Is there a complete gap above band 4 of a body-centred cubic lattice with space group Ia3̄?

An atom in the infinite continuum has H = −∇² + V with

V = −2.5 (cos 2x + cos 2y + cos 2z) − 3 (sin 2x cos y sin z + cyclic).

Lengths are in units of a/2π and energies of (2πħ/a)²/2m, for a cube of side a. Reciprocal vectors G = (h, j, l) have integer entries with h + j + l even, and |G|² = h² + j² + l². Bound Δ = min E₅(k) − max E₄(k), over the whole Brillouin zone of the primitive cell. “+ cyclic” adds the two images, under x → y → z → x, of all the terms before it in its sum.

Bounds are rounded outwards (lower ones down, upper ones up), and squared distances are rounded up. Percentages and bounds on Δ come from the printed numbers, unless marked “before rounding” or “by slope”.

Term by term V ≥ −(2.5×3 + 3×3) = −16.5, and subdividing the cell proves V ≥ v = −7.63. Treated as separate oscillators (uncertified), the wells give no gap above band 4, to the digits shown.

well at (in units of π) | per primitive cell | V | curvatures κ | quanta √(2κ) | lowest level
(0.09, 0.09, 0.09) | 8 | −7.63 | 3.67, 14.8, 14.8 | 2.71, 5.44, 5.44 | −0.84

Symmetry and time reversal leave 1/24 of the zone, a polyhedron with corners Γ = (0, 0, 0), N = (1/2, 1/2, 0), N′ = (1/2, 0, 1/2), P = (1/2, 1/2, 1/2) and H = (1, 0, 0), where |k|² ≤ 1. Plane waves up to a cutoff give upper bounds. On the rest H(k) ≥ d(G) = (|G| − |k|max)² − 7.63. If every d exceeds 0.1, subtracting Σ V|G⟩⟨G|V/(d − 0.1) over them (Schur) gives a lower matrix, whose levels below 0.1 are lower bounds at every k. Where a coarse search puts the edges, the two matrices give:

G² up to | waves | least d | E₄ at H | E₅ at Γ
4 | 19 | (√6 − 1.00)² − 7.63 ≈ −5.5 | ≤ 0.340, no lower bound | ≤ 0.501, no lower bound
10 | 79 | (√12 − 1.00)² − 7.63 ≈ −1.6 | ≤ −1.166, no lower bound | ≤ −0.540, no lower bound
16 | 141 | (√18 − 1.00)² − 7.63 ≈ 2.9 | [−1.883, −1.373] | [−0.739, −0.635]
26 | 321 | (√30 − 1.00)² − 7.63 ≈ 12.4 | [−1.5023, −1.4941] | [−0.6602, −0.6576]
34 | 429 | (√36 − 1.00)² − 7.63 ≈ 17.4 | [−1.4992, −1.4972] | [−0.65891, −0.65844]

With 429 waves, the symmetry points and corners show that Δ ≤ −0.658 + 1.5 = 0.842:

k | levels for V = 0 | lower bands, roughly | E₄ | E₅
Γ | 0, 2 (×12) | −2.38, −1.80, −1.80 | [−1.806, −1.804] | [−0.659, −0.658]
N | 1/2 (×2), 3/2 (×4) | −2.13, −2.13, −1.84 | [−1.843, −1.841] | [−0.292, −0.290]
P | 3/4 (×4), 11/4 (×12) | −2.00, −2.00, −2.00 | [−2.005, −2.003] | [−0.012, −0.009]
H | 1 (×6) | −2.10, −2.10, −2.09 | [−1.500, −1.497] | [−0.409, −0.406]

In between, use that H(k) − |k|² is affine in k. Cut the domain into eight cells and freeze the four lowest states of each centre. Their top Ritz value is at least E₄ and convex in k, so the corners prove E₄ ≤ −1.352:

corners (worst 6 cells) | top Ritz value there
(1/2, 0, 0), (3/4, 0, 1/4), (3/4, 1/4, 1/4), H | −1.559, −1.578, −1.578, −1.352
(1/2, 0, 0), (3/4, 1/4, 0), (3/4, 1/4, 1/4), H | −1.559, −1.578, −1.578, −1.352
(1/2, 0, 0), N, P, (3/4, 1/4, 1/4) | −1.453, −1.734, −1.829, −1.619
(1/2, 0, 0), N′, P, (3/4, 1/4, 1/4) | −1.453, −1.734, −1.829, −1.619
Γ, N′, P, (1/2, 0, 0) | −1.490, −1.723, −1.711, −1.529
Γ, N, P, (1/2, 0, 0) | −1.491, −1.724, −1.711, −1.529

For E₅, cut the domain afresh, and in each cell add to the lower matrix a large multiple of the projector on the centre's four lowest states. That has rank four, so the least eigenvalue μ is still at most E₅. For any point c, μ − |k − c|² is concave in k, so its least value at the corners bounds the whole cell. With rounded entries this gives E₅ ≥ −0.721:

corners (worst 6 cells) | μ there | c | squared distance to c | least difference
Γ, (1/4, 0, 1/4), (1/4, 1/4, 1/4), (1/2, 0, 0) | −0.715, −0.557, −0.514, −0.536 | (0.07, 0, 0) | 0.005, 0.095, 0.158, 0.185 | −0.721
Γ, (1/4, 1/4, 0), (1/4, 1/4, 1/4), (1/2, 0, 0) | −0.715, −0.556, −0.514, −0.533 | (0.07, 0, 0) | 0.005, 0.095, 0.158, 0.185 | −0.720
(1/2, 0, 0), N′, P, H | −0.567, −0.341, −0.176, −0.605 | (0.79, 0.05, 0.05) | 0.090, 0.290, 0.490, 0.050 | −0.666
(1/2, 0, 0), N, P, H | −0.561, −0.346, −0.185, −0.595 | (0.78, 0.06, 0.06) | 0.086, 0.276, 0.466, 0.056 | −0.651
(1/4, 1/4, 1/4), N′, P, (1/2, 0, 0) | −0.495, −0.349, −0.108, −0.607 | (0.45, 0.05, 0.05) | 0.120, 0.208, 0.408, 0.008 | −0.615
(1/4, 1/4, 1/4), N, P, (1/2, 0, 0) | −0.496, −0.359, −0.115, −0.594 | (0.44, 0.06, 0.06) | 0.109, 0.201, 0.391, 0.011 | −0.605

Conversely, E₄ ≥ −1.4992 at H and E₅ ≤ −0.65844 at Γ, so Δ ≤ 0.84076. The slack is the distance to that, as a share of its size. Now bisect the worst cell repeatedly, each half keeping its parent's bound if that is better. Here the corner values and distances aren't rounded. For comparison, the last column uses only that √(E + 7.63) has slope at most 1 in k, with at least as many cells.

cells | max E₄ ≤ | min E₅ ≥ | Δ ≥ | slack | time | Δ ≥, by slope
2 + 2 | −1.059 | −0.998 | 0.061 | 93% | 0.3 s | −4.525
8 + 8 | −1.352 | −0.720 | 0.632 | 25% | 1.7 s | −2.698
40 + 40 | −1.4964 | −0.6590 | 0.8374 | 0.40% | 8.9 s | −1.143

So 0.8374 ≤ Δ ≤ 0.84076, and the gap is complete. Before rounding, the cutoff's uncertainty in the two levels behind the upper bound makes up 73% of this interval. Discarding the cells whose bounds rule them out puts the maximum within 0.22 of H and the minimum within 0.055 of Γ, up to symmetry, so the gap is indirect.

The same proof at other depths gives:

V scaled by | max E₄ | min E₅ | Δ
0.25 | [1.356, 1.373] | [1.142, 1.144] | [−0.231, −0.212]
0.5 | [0.900, 0.901] | [0.916, 0.920] | [0.015, 0.020]
0.75 | [−0.271, −0.268] | [0.186, 0.189] | [0.454, 0.460]
1 | [−1.4992, −1.4964] | [−0.6590, −0.65844] | [0.8374, 0.84076]

The gap opens between 0.25 and 0.5 times this depth.